One electron on the bare nuclei of C₆H₅NO (SMILES O=Nc1ccccc1)

The 13 nuclei of C₆H₅NO are fixed by this idealized Z-matrix, in bohr and degrees:
O1
N2 O1 2.35
C3 N2 2.6 O1 114
C4 C3 2.65 N2 118 O1 −155
C5 C4 2.65 C3 121 N2 180
C6 C5 2.65 C4 120 C3 0
C7 C6 2.65 C5 120 C4 0
C8 C7 2.65 C6 120 C5 0
H9 C4 2.05 C3 120 N2 0
H10 C5 2.05 C4 120 C3 180
H11 C6 2.05 C5 120 C4 180
H12 C7 2.05 C6 120 C5 180
H13 C8 2.05 C3 120 N2 0
One nonrelativistic electron in ℝ³ has H = −½Δ − Σ Zᵢ/rᵢ in atomic units. We enclose the deepest levels of this ion, C₆H₅NO⁵⁵⁺.

Bounds are rounded outwards (lower ones down, upper ones up). Percentages come from the printed numbers.

Near a nucleus Z, the other 12 attract by Φ + U₁ + U₂ + …, where the multipole Uₗ has the angular mean square (Mₗrˡ)²/(2l+1), so M₁ is the field. Its 1s level should be near e = −Z²/2 − Φ. Distances are shown rounded, but all sums use them unrounded.
O1: Φ = 7/2.35 + 6/4.15 + 6/6.50 + 6/8.71 + 6/9.20 + 6/7.74 + 6/5.13 + 1/7.13 + 1/10.5 + 1/11.2 + 1/9.05 + 1/4.73 ≈ 9.279, so e ≈ −41.279. The fields, 1.3 from N2, 0.35 from C3, 0.23 from C8, 0.14 from C4 and 8 more, combine to M₁ = 2.09; M₂ = 0.608 and M₃ = 0.231.
N2: Φ = 8/2.35 + 6/2.6 + 6/4.50 + 6/6.95 + 6/7.94 + 6/7.05 + 6/4.66 + 1/4.92 + 1/8.58 + 1/9.99 + 1/8.73 + 1/5.16 ≈ 11.531, so e ≈ −36.031. The fields, 1.4 from O1, 0.89 from C3, 0.30 from C4, 0.28 from C8 and 8 more, combine to M₁ = 1.76; M₂ = 0.695 and M₃ = 0.346.
C3: Φ = 8/4.15 + 7/2.6 + 6/2.65 + 6/4.61 + 6/5.34 + 6/4.64 + 6/2.69 + 1/4.08 + 1/6.46 + 1/7.39 + 1/6.49 + 1/4.12 ≈ 13.763, so e ≈ −31.763. The fields, 1.0 from N2, 0.85 from C4, 0.83 from C8, 0.46 from O1 and 8 more, combine to M₁ = 0.243; M₂ = 0.696 and M₃ = 0.307.
C4: Φ = 8/6.50 + 7/4.50 + 2×6/2.65 + 2×6/4.59 + 6/5.3 + 1/2.05 + 1/4.08 + 2×1/6.45 + 1/7.35 ≈ 12.240, so e ≈ −30.240. The fields, 0.85 from C3, 0.85 from C5, 0.35 from N2, 0.28 from C6 and 8 more, combine to M₁ = 1.47; M₂ = 0.563 and M₃ = 0.241.
C5: Φ = 8/8.71 + 7/6.95 + 6/4.61 + 2×6/2.65 + 6/4.59 + 6/5.3 + 1/4.06 + 1/2.05 + 1/4.08 + 1/6.45 + 1/7.35 ≈ 11.465, so e ≈ −29.465. The fields, 0.85 from C4, 0.85 from C6, 0.28 from C7, 0.28 from C3 and 8 more, combine to M₁ = 1.57; M₂ = 0.509 and M₃ = 0.242.
C6: Φ = 8/9.20 + 7/7.94 + 6/5.34 + 2×6/4.59 + 2×6/2.65 + 1/6.43 + 2×1/4.08 + 1/2.05 + 1/6.44 ≈ 11.306, so e ≈ −29.306. The fields, 0.85 from C5, 0.85 from C7, 0.28 from C4, 0.28 from C8 and 8 more, combine to M₁ = 1.57; M₂ = 0.502 and M₃ = 0.239.
C7: Φ = 8/7.74 + 7/7.05 + 6/4.64 + 6/5.3 + 6/4.59 + 2×6/2.65 + 1/7.35 + 1/6.45 + 1/4.08 + 1/2.05 + 1/4.07 ≈ 11.557, so e ≈ −29.557. The fields, 0.85 from C6, 0.85 from C8, 0.28 from C5, 0.28 from C3 and 8 more, combine to M₁ = 1.56; M₂ = 0.512 and M₃ = 0.243.
C8: Φ = 8/5.13 + 7/4.66 + 6/2.69 + 2×6/4.59 + 6/5.3 + 6/2.65 + 1/6.46 + 1/7.35 + 1/6.45 + 1/4.08 + 1/2.05 ≈ 12.481, so e ≈ −30.481. The fields, 0.85 from C7, 0.83 from C3, 0.32 from N2, 0.30 from O1 and 8 more, combine to M₁ = 1.36; M₂ = 0.565 and M₃ = 0.227.

Cutting space into disjoint balls and their exterior, with Neumann conditions, lowers every level. For a nucleus alone in a ball of radius d, the slopes of hydrogen's regular s and p solutions at Zd give floors, in units of Z²: O (d = 0.9) has its first two levels above −0.501×64 and −0.167×64; N (d = 0.8) has its first two levels above −0.503×49 and −0.181×49; C (d = 0.9) has its first two levels above −0.504×36 and −0.183×36; H (d = 0.6) has no level under −2.557. In C3's ball the others attract by at most Σ Z/(distance − 0.9) ≈ 8/3.25 + 7/1.7 + 6/1.75 + 6/3.71 + 6/4.44 + 6/3.74 + 6/1.79 + 1/3.18 + 1/5.56 + 1/6.49 + 1/5.59 + 1/3.22, which rounds up to 19.1. The exterior's potential is harmonic, so it is lowest on some ball's surface. For each ball, here are that attraction, the floors under its first two levels, and the floor under the potential on its surface.
ball | others | first | second | surface
O1 | 12.3 | −44.4 | −23.0 | −21.2
N2 | 15.3 | −40.0 | −24.2 | −24.1
C3 | 19.1 | −37.3 | −25.7 | −25.8
C4 | 16.6 | −34.8 | −23.2 | −23.3
C5 | 15.5 | −33.7 | −22.1 | −22.2
C6 | 15.3 | −33.5 | −21.9 | −22.0
C7 | 15.6 | −33.8 | −22.2 | −22.3
C8 | 16.9 | −35.1 | −23.5 | −23.6
H13 (the worst H) | 14.7 | −17.3 | – | −16.4
So at most 8 levels lie under ρ = −25.8, set by C3's surface, and the ground energy is at least −44.4, against −1568 for the united atom.

With that count, Temple's lower bound lies about σ²/(−25.8 − e) under the energy of a trial function with variance σ². A plain 1s has σ² ≈ M₁²/Z² + 9M₂²/2Z⁴ + 45M₃²/Z⁶. The factor 1 + Σ Uₗ(1/(lZ²) + r/((l+1)Z)), over l ≤ L, cancels those multipoles and gains about 9M₁²/4Z⁴ + 15M₂²/2Z⁶ + 525M₃²/8Z⁸.
O1: σ² ≈ 2.09²/64 + 0.608²/910 + 0.231²/5825 ≈ 0.069, and with every remainder bounded it is at most 0.069, costing 0.069/15.5 = 0.0045. Polarizing gains 0.0024 + 1.1×10⁻⁵ + 2.1×10⁻⁷, and leaves σ² ≤ 0.00063, 6.0×10⁻⁵, 4.7×10⁻⁵ for L = 1, 2, 3.
N2: σ² ≈ 1.76²/49 + 0.695²/534 + 0.346²/2614 ≈ 0.064, and with every remainder bounded it is at most 0.065, costing 0.065/10.2 = 0.0064. Polarizing gains 0.0029 + 3.1×10⁻⁵ + 1.4×10⁻⁶, and leaves σ² ≤ 0.0011, 0.00014, 7.2×10⁻⁵ for L = 1, 2, 3.
C3: σ² ≈ 0.243²/36 + 0.696²/288 + 0.307²/1037 ≈ 0.0034, and with every remainder bounded it is at most 0.0035, costing 0.0035/5.96 = 0.00059. Polarizing gains 0.00010 + 7.8×10⁻⁵ + 3.7×10⁻⁶, and leaves σ² ≤ 0.0019, 0.00011, 8.2×10⁻⁶ for L = 1, 2, 3.
C4: σ² ≈ 1.47²/36 + 0.563²/288 + 0.241²/1037 ≈ 0.061, and with every remainder bounded it is at most 0.062, costing 0.062/4.44 = 0.014. Polarizing gains 0.0038 + 5.1×10⁻⁵ + 2.3×10⁻⁶, and leaves σ² ≤ 0.0015, 0.00021, 0.00013 for L = 1, 2, 3.
C5: σ² ≈ 1.57²/36 + 0.509²/288 + 0.242²/1037 ≈ 0.069, and with every remainder bounded it is at most 0.070, costing 0.070/3.67 = 0.019. Polarizing gains 0.0043 + 4.2×10⁻⁵ + 2.3×10⁻⁶, and leaves σ² ≤ 0.0014, 0.00024, 0.00016 for L = 1, 2, 3.
C6: σ² ≈ 1.57²/36 + 0.502²/288 + 0.239²/1037 ≈ 0.069, and with every remainder bounded it is at most 0.070, costing 0.070/3.51 = 0.020. Polarizing gains 0.0043 + 4.1×10⁻⁵ + 2.2×10⁻⁶, and leaves σ² ≤ 0.0013, 0.00024, 0.00016 for L = 1, 2, 3.
C7: σ² ≈ 1.56²/36 + 0.512²/288 + 0.243²/1037 ≈ 0.069, and with every remainder bounded it is at most 0.069, costing 0.069/3.76 = 0.018. Polarizing gains 0.0042 + 4.2×10⁻⁵ + 2.3×10⁻⁶, and leaves σ² ≤ 0.0014, 0.00024, 0.00016 for L = 1, 2, 3.
C8: σ² ≈ 1.36²/36 + 0.565²/288 + 0.227²/1037 ≈ 0.053, and with every remainder bounded it is at most 0.053, costing 0.053/4.68 = 0.011. Polarizing gains 0.0032 + 5.1×10⁻⁵ + 2.0×10⁻⁶, and leaves σ² ≤ 0.0014, 0.00017, 9.9×10⁻⁵ for L = 1, 2, 3.

Lehmann's method treats the 8 functions together: if (H−λ)(H−ρ) is negative on the span of m of them, m levels lie between λ and ρ. Terms between sites are bounded by Cauchy–Schwarz. This and Ritz's upper bounds take 1.3 s of interval arithmetic. The table has each level's enclosure without polarization, its widths before rounding as L grows, and the best enclosure.
level | near | L=0 | widths at L=1, 2, 3 | best | width/Φ
1 | O1 | [−41.2832, −41.2786] | 4×10⁻⁵, 4×10⁻⁶, 3×10⁻⁶ | [−41.281100, −41.281097] | 3×10⁻⁵%
2 | N2 | [−36.0373, −36.0309] | 0.0001, 1×10⁻⁵, 6×10⁻⁶ | [−36.033938, −36.033931] | 6×10⁻⁵%
3 | C3 | [−31.76366, −31.76307] | 0.0003, 2×10⁻⁵, 2×10⁻⁶ | [−31.763257, −31.763254] | 2×10⁻⁵%
4 | C8 | [−30.493, −30.481] | 0.0003, 3×10⁻⁵, 2×10⁻⁵ | [−30.48453, −30.48450] | 0.0002%
5 | C4 | [−30.255, −30.240] | 0.0003, 4×10⁻⁵, 3×10⁻⁵ | [−30.24414, −30.24410] | 0.0003%
6 | C7 | [−29.576, −29.557] | 0.0003, 6×10⁻⁵, 4×10⁻⁵ | [−29.56164, −29.56159] | 0.0004%
7 | C5 | [−29.484, −29.464] | 0.0004, 7×10⁻⁵, 5×10⁻⁵ | [−29.46903, −29.46898] | 0.0004%
8 | C6 | [−29.326, −29.305] | 0.0004, 7×10⁻⁵, 5×10⁻⁵ | [−29.31035, −29.31029] | 0.0005%

The C levels spread over at least 2.45, from C3 up to C6. To more digits C6's e is in [−29.3059679, −29.3059678], so level 8 lies between 0.00432 and 0.00439 below it. The balls' −44.4 was 7.6% too low.